A moment hierarchy for spins 3/2 on a tube of 3 stacked triangles

All 9 sites have spin s = 3/2. H = Σ J Sᵢ·Sⱼ over 15 bonds:
J = 1 on 1–2, 1–3, 1–4, 2–3, 2–5, 3–6, 4–5, 4–6, 4–7, 5–6, 5–8, 6–9, 7–8, 7–9, 8–9
It has 262,144 states and 12 site symmetries. Enclose its ground-state energy E₀.

Bounds are rounded outwards (lower ones down, upper ones up). Gaps and percentages come from the printed bounds.

Luttinger–Tisza. As a matrix, J + diag(μ) ⪰ 0 for μ = 2 on {1,2,3,7,8,9} and 3 on {4,5,6}. Then H + ½Σ μSᵢ² is a sum of squares, and E₀ ≥ −½Σ μ s(s+1) = −½(6×2×3.75 + 3×3×3.75) ≥ −39.375. With s² instead, unentangled states have ⟨H⟩ ≥ −23.625.

Or split H into solvable pieces and their symmetry images, and add up the minima. S(A) sums the spins on the sites A:
  0.5 S(1,2,3)² ≥ 0.5×(1/2)×(3/2) = 0.375; likewise S(7,8,9)²
  S₄·S(1,7) ≥ −(3/2)×(3 + 1) = −6; likewise S₅·S(2,8) and S₆·S(3,9)
  0.5 S(4,5,6)² ≥ 0.5×(1/2)×(3/2) = 0.375
Subtract the squares' s(s+1) terms, 4.5×3.75 = 16.875. So E₀ ≥ 2×0.375 − 3×6 + 0.375 − 16.875 = −33.75. Luttinger–Tisza's optimum would make S₄·S(1,7) ≈ −7.5, below its minimum.

From above, couple spins of sizes a and b to c (a ⊗ b → c), step by step. In a coupled state Sᵢ acts as gᵢS(A) (projection theorem), with g = 1 at first. Joining A to B adds the energy K times the product S(A)·S(B), where K = Σ J gᵢgⱼ over the bonds between them:
  Align S(1,7) to 3: g = 1/2.
  Align S(2,8) to 3: g = 1/2.
  Align S(3,9) to 3: g = 1/2.
  S(3,9) with S₆, 3 ⊗ 3/2 → 3/2: product (3.75 − 12 − 3.75)/2 = −6, K = 2×1×(1/2) = 1, energy −6; g scales by (12 − 6)/3.75 = 8/5 and −3/5.
  S(2,8) with S₅, 3 ⊗ 3/2 → 3/2: product (3.75 − 12 − 3.75)/2 = −6, K = 2×1×(1/2) = 1, energy −6; g scales by (12 − 6)/3.75 = 8/5 and −3/5.
  S(2,5,8) with S(3,6,9), 3/2 ⊗ 3/2 → 2: product (6 − 3.75 − 3.75)/2 = −0.75, K = 2×1×(4/5)×(4/5) + 1×(−3/5)×(−3/5) = 1.64, energy −1.23; g scales by 1/2 and 1/2.
  S(2,3,5,6,8,9) with S₄, 2 ⊗ 3/2 → 7/2: product (15.75 − 6 − 3.75)/2 = 3, K = 2×1×(−3/10) = −0.6, energy −1.8; g scales by (6 + 3)/15.75 = 4/7 and 3/7.
  S(1,7) with S(2…6,8,9), 3 ⊗ 7/2 → 1/2: product (0.75 − 12 − 15.75)/2 = −13.5, K = 4×1×(8/35)×(1/2) + 2×1×(3/7)×(1/2) = 31/35, energy −837/70.
So E₀ ≤ −2×6 − 1.23 − 1.8 − 837/70 < −26.987, with S = 1/2.

Matrix-product states of spin 1/2 keeping 10, 30 and 84 multiplets (0.7 s) certify E₀ ≤ −29.169, −29.384 and −29.385. From below, minimize ⟨H⟩ over moments that obey ⟨O†O⟩ ≥ 0 for O in a growing span of operators, and two commutator conditions that any ground state meets. Quadratics are Sᵢ·Sⱼ, Sᵢ×Sⱼ and the symmetric traceless tensors SᵢᵃSⱼᵇ (also with i = j). Gaps are relative to the best trial energy, −29.385:
  the identity and the 9 spins, which is Luttinger–Tisza with the best μ (6 moments, <0.1 s): E₀ ≥ −39.375, gap 34%
  + quadratics on the 15 bonds (51 moments, <0.1 s): E₀ ≥ −30.682, gap 4.4%
  + quadratics on 30 pairs within distance 2 (79 moments, <0.1 s): E₀ ≥ −30.357, gap 3.3%
  + quadratics on all 36 pairs (80 moments, <0.1 s): E₀ ≥ −30.332, gap 3.2%
  + ⟨[H, Sᵢ·Sⱼ×Sₖ]⟩ = 0 (80 moments, <0.1 s): E₀ ≥ −30.314, gap 3.2%
  + ⟨[O†, [H, O]]⟩ ≥ 0 (80 moments, 0.2 s): E₀ ≥ −30.164, gap 2.7%
  + Sᵢ(Sⱼ·Sₖ) and Sᵢ·Sⱼ×Sₖ on connected sites (427 moments, 0.4 s): E₀ ≥ −29.753, gap 1.3%
So −3.3059 ≤ E₀/9 ≤ −3.2650. Entanglement gains at least −23.625 + 29.385 = 5.76, and the enclosure's width, 0.368, is 6.4% of that.

The quadratics gain 9.043 in reaching −30.332. That bound falls to −30.994 (7% of the gain lost) without Sᵢ·Sⱼ, falls to −35.866 (61% of the gain lost) without Sᵢ×Sⱼ and falls to −30.336 (under 1% of the gain lost) without the tensors.

Uncertified mean ⟨Sᵢ·Sⱼ⟩ in the last relaxation (trial state in brackets):
  distance 1: −1.53 (−1.49) on 6 pairs like 1–2, −2.78 (−2.75) on 6 pairs like 1–4, −1.30 (−1.30) on 3 pairs like 4–5
  distance 2: 1.10 (1.10) on 12 pairs like 1–5, 2.02 (2.04) on 3 pairs like 1–7
  distance 3: −1.07 (−1.07) on 6 pairs like 1–8
The pieces' gap of 15% arises as the trial state's unrounded correlations give 0.5 S(1,2,3)² ≈ 1.15 against 0.375, S₄·S(1,7) ≈ −5.51 against −6 and 0.5 S(4,5,6)² ≈ 1.7 against 0.375.

With ⟨H⟩ at most the trial energy, quadratics and commutators certify that in any ground state ⟨Sᵢ·Sⱼ⟩, averaged over the 3 pairs like 4–5, is in [−1.48, −1.09], out of [−3.75, 2.25]. Likewise S(S+1) ≤ 2.8, so the total spin is 1/2.